The critical coupling of a confined well in three dimensions

(a) A particle in three dimensions is kept in r < 1, with ψ = 0 at r = 1. It has H = p² − λv, with ħ = 1 and v = r. Enclose the coupling λ₁ above which it has a negative level with angular momentum ℓ = 1.
(b) As in (a), with ℓ = 2.

Bounds are rounded outwards (lower ones down, upper ones up), and β is rounded up. Gaps and percentages come from the rounded numbers as printed.

(a) Writing ψ = rYf(r), with Y a spherical harmonic, makes f a radial function in 5 dimensions, with ∇²f = f″ + 4f′/r and weight r⁴. The wall sets f(1) = 0. Let G invert f ↦ −∇²f; here Grⁿ = (1 − rⁿ⁺²)/((n + 2)(n + 5)). Then 1/λ₁ is the top eigenvalue of the positive Birman–Schwinger operator K = Gv. The trace of K is (Gv)(0) = 1/18, so λ₁ ≥ 18.

For f > 0 and g = Kf, −∇²g = vf, so Barta's inequality and the Rayleigh quotient of g give inf f/g ≤ λ₁ ≤ ∫vfg/∫vg². Integrals use ∫rⁿ = 1/(n + 5) with the weight.

With f = 1 − r², vf = r − r³ and g = (1/360)h, where h = 11 − 20r³ + 9r⁵.
  (11 + 11r + 11r² − 9r³ − 9r⁴)(f/g − 153/5) = 117/5 + 117r/5 − 1683r²/5 + 1377r³/5 + 1377r⁴/5 = (r − 1/2)²(261/5 + 2754r/5 + 1377r²/5) + (1863/20)(r − 1/3)² ≥ 0
  ∫vfh = 11/6 − 11/8 − 20/9 + 29/11 − 9/13 = 1855/10296
  ∫vh² = 121/6 − 440/9 + 18 + 100/3 − 180/7 + 81/16 = 1975/1008
So λ₁ ≥ 153/5 = 30.6 and λ₁ ≤ 360·(1855/10296)/(1975/1008) < 33.104.

By the trace, K's other eigenvalues are at most 1/18 − 11297/373968 ≤ 0.026 = β. This f has ∫vf² = 1/6 − 1/4 + 1/10 = 1/60, and Temple's inequality for K gives λ₁ ≥ (∫vfg − β∫vf²)/(∫vg² − β∫vfg) = (371/741312 − 0.026·(1/60))/(79/5225472 − 0.026·(371/741312)) > 31.873.

So 31.873 ≤ λ₁ ≤ 33.104, a gap of 3.7% of λ₁ itself. Numerically (uncertified) λ₁ ≈ 33.0344. On the same scale the lower bounds 18.000, 30.600 and 31.873 miss it by 46%, 7.4% and 3.5%, and the upper by 0.21%.

(b) Writing ψ = r²Yf(r), with Y a spherical harmonic, makes f a radial function in 7 dimensions, with ∇²f = f″ + 6f′/r and weight r⁶. Let G invert f ↦ −∇²f; here Grⁿ = (1 − rⁿ⁺²)/((n + 2)(n + 7)). The trace of K is (Gv)(0) = 1/24, so λ₁ ≥ 24.

Integrals use ∫rⁿ = 1/(n + 7) with the weight.

With f = 1 − r², vf = r − r³ and g = (1/600)h, where h = 13 − 25r³ + 12r⁵.
  (13 + 13r + 13r² − 12r³ − 12r⁴)(f/g − 87/2) = 69/2 + 69r/2 − 1131r²/2 + 522r³ + 522r⁴ = (r − 5/12)²(1003/8 + 957r + 522r²) + 16(r − 163/192)² + 923/768 ≥ 0
  ∫vfh = 13/8 − 13/10 − 25/11 + 37/13 − 4/5 = 563/5720
  ∫vh² = 169/8 − 650/11 + 24 + 625/14 − 75/2 + 8 = 725/616
So λ₁ ≥ 87/2 = 43.5 and λ₁ ≤ 600·(563/5720)/(725/616) = 94584/1885 < 50.2.

So 43.5 ≤ λ₁ ≤ 50.2, a gap of 13% of λ₁ itself. Numerically (uncertified) λ₁ ≈ 49.90. On the same scale the lower bounds 24.0 and 43.5 miss it by 52% and 13%, and the upper by 0.60%.